Glauber dynamics of the Ising ferromagnet on the anisotropic triangular lattice

Every site of the anisotropic triangular lattice (each site has 4 slanted bonds and 2 horizontal bonds) has a spin + or −. A configuration's weight has a factor 4/3 per slanted bond with equal spins and 5/3 per horizontal bond with equal spins. At rate 1 each site is redrawn given the rest. Bound the generator's least nonzero decay rate Δ, for all large periodic systems whose sides are multiples of 6 cells.

All bounds and ranges are rounded outwards (lower limits down, upper ones up). The percentage width comes from the printed bounds.

Dobrushin's bound. A one-site difference between two coupled copies heals at rate 1. It spreads to a neighbour no faster than its influence, the total variation by which it changes that neighbour's law. So Δ ≥ 1 − Σ influence. Throughout, outside neighbours are treated as independent, even if shared or adjacent, which only adds cases. A site's law, as one neighbour (the partner) changes, with one row for each value of its odds:
other neighbours | odds +:− without the partner | P(+) if the partner is +, − | influence (decimals rounded up)
slanted bond (largest only):
slanted +++, horizontal +− | 64:27 | 256/337, 16/25 | 1008/8425
slanted +++, horizontal −− | 64:75 | 256/481, 16/41 | 0.1420
slanted ++−, horizontal +− | 4:3 | 16/25, 1/2 | 7/50
slanted ++−, horizontal −− | 12:25 | 16/41, 9/34 | 175/1394
slanted +−−, horizontal ++ | 25:12 | 25/34, 25/41 | 175/1394
slanted +−−, horizontal +− | 3:4 | 1/2, 9/25 | 7/50
slanted −−−, horizontal ++ | 75:64 | 25/41, 225/481 | 0.1420
slanted −−−, horizontal +− | 27:64 | 9/25, 81/337 | 1008/8425
horizontal bond (largest only):
slanted ++++, horizontal − | 256:135 | 256/337, 256/481 | 0.2275
slanted +++−, horizontal + | 80:27 | 400/481, 16/25 | 0.1917
slanted +++−, horizontal − | 16:15 | 16/25, 16/41 | 256/1025
slanted ++−−, horizontal + | 5:3 | 25/34, 1/2 | 4/17
slanted ++−−, horizontal − | 3:5 | 1/2, 9/34 | 4/17
slanted +−−−, horizontal + | 15:16 | 25/41, 9/25 | 256/1025
slanted +−−−, horizontal − | 27:80 | 9/25, 81/481 | 0.1917
slanted −−−−, horizontal + | 135:256 | 225/481, 81/337 | 0.2275
With the largest influences rounded up, 1 − (4·0.142 + 2·0.2498) is about −0.068, so it fails.

Pairs. Minus the generator is a sum H of projectors hₓ = 1 − (conditional average over site x), which commute unless adjacent, so H² ≥ H + Σ{h,h′} over bonds. Also {h,h′} ≥ −c(h + h′), with c the two sites' maximal correlation given the rest. The largest distinct values:
bond | their odds without each other | joint weights | c²
slanted | 64:75, 64:75 | [[4096,3600], [3600,5625]] | 0.02016
horizontal | 16:15, 16:15 | [[256,144], [144,225]] | 36864²/(400·369·400·369) = 0.0624
So the largest c on each bond equals the largest influence, and this gains nothing on Dobrushin.

The coefficient of h may depend on the other sites, which h leaves alone. An exact check shows {h,h′} + ah + a′h′ ≥ 0 with these a, listed by the site's odds without its partner, for partner +, −:
slanted bond: 1600:243 → 0.0794, 0.0646; 64:27 → 0.1376, 0.113; 64:75 → 0.1518, 0.1337; 100:27 → 0.1132, 0.0925; 75:64 → 0.1337, 0.1518; 243:1600 → 0.0646, 0.0794; 4:3 → 0.1467, 0.1353; 12:25 → 0.1226, 0.1326; 25:12 → 0.1326, 0.1226; 27:100 → 0.0925, 0.1132; 27:64 → 0.113, 0.1376; 3:4 → 0.1353, 0.1467
horizontal bond: 1280:243 → 0.3313, 0.1122; 256:135 → 0.3179, 0.1866; 80:27 → 0.2882, 0.1663; 135:256 → 0.1866, 0.3179; 243:1280 → 0.1122, 0.3313; 16:15 → 0.2611, 0.2394; 27:80 → 0.1663, 0.2882; 5:3 → 0.265, 0.2196; 15:16 → 0.2394, 0.2611; 3:5 → 0.2196, 0.265
Over its bonds, a site's a add up, for example, to 0.113 + 3·0.1467 + 0.1663 + 0.2611 = 0.9805 amid slanted +++−, horizontal +−; 2·0.0925 + 2·0.1326 + 2·0.265 = 0.9802 amid slanted ++−−, horizontal ++; 2·0.1353 + 2·0.1353 + 0.2196 + 0.2196 = 0.9804 amid slanted ++−−, horizontal +−; 0.1337 + 3·0.1226 + 2·0.2394 = 0.9803 amid slanted +++−, horizontal −−; 2·0.1326 + 2·0.0925 + 2·0.265 = 0.9802 amid slanted ++−−, horizontal −−; 0.1337 + 3·0.1226 + 2·0.2394 = 0.9803 amid slanted +−−−, horizontal ++; 0.113 + 3·0.1467 + 0.1663 + 0.2611 = 0.9805 amid slanted +−−−, horizontal +−; 0.0646 + 3·0.1132 + 2·0.2882 = 0.9806 amid slanted +−−−, horizontal −−. The largest possible sum is 0.9806, so Δ ≥ 0.0194.

Clusters. A semidefinite program shares the products in H² among the bonds and the connected sets of k sites, so that each set's Σb{h,h′} + Σah is ≥ 0 for every boundary. Then Δ ≥ 1 − Σa, summed over the sets that contain a site.
k | shapes | boundary cases | Δ ≥ (each a constant) | Δ ≥ (each a depends on the neighbours) | unknowns in the latter | seconds
2 | 2 | 133 | fails (≈ −0.067) | 0.0199 | 44 | 0.07
3 | 4 | 2394 | fails (≈ −0.031) | 0.0537 | 274 | 6
Without the positive products of non-neighbours, k = 3 gives 0.0513.

Upper bound. Δ ≤ ⟨H²⟩/⟨H⟩ for any test function. Take Σεₓuₓ, with u = 1, −1 on +, − and ε of one sign. With dₓ = hₓuₓ, the ratio is 1 + 2Σ_bonds Re(ε*ε′)⟨dd′⟩/Σ_sites |ε|²⟨d²⟩. Each average lies between its extremes over all boundary conditions of a surrounding patch:
patch | ⟨d²⟩ | ⟨dd′⟩ slanted | ⟨dd′⟩ horizontal | Δ ≤
10 sites (0.05 s) | 0.604 to 0.816 | −0.0995 to −0.0593 | −0.176 to −0.114 | 0.430
14 sites (0.09 s) | 0.636 to 0.795 | −0.0962 to −0.0646 | −0.172 to −0.122 | 0.369
20 sites (2 s) | 0.681 to 0.772 | −0.0918 to −0.071 | −0.165 to −0.132 | 0.291
Per cell, the last is 1 + (−4·0.071 − 2·0.132)/(0.772). So 0.0537 ≤ Δ ≤ 0.291, a width of 82% of the upper bound.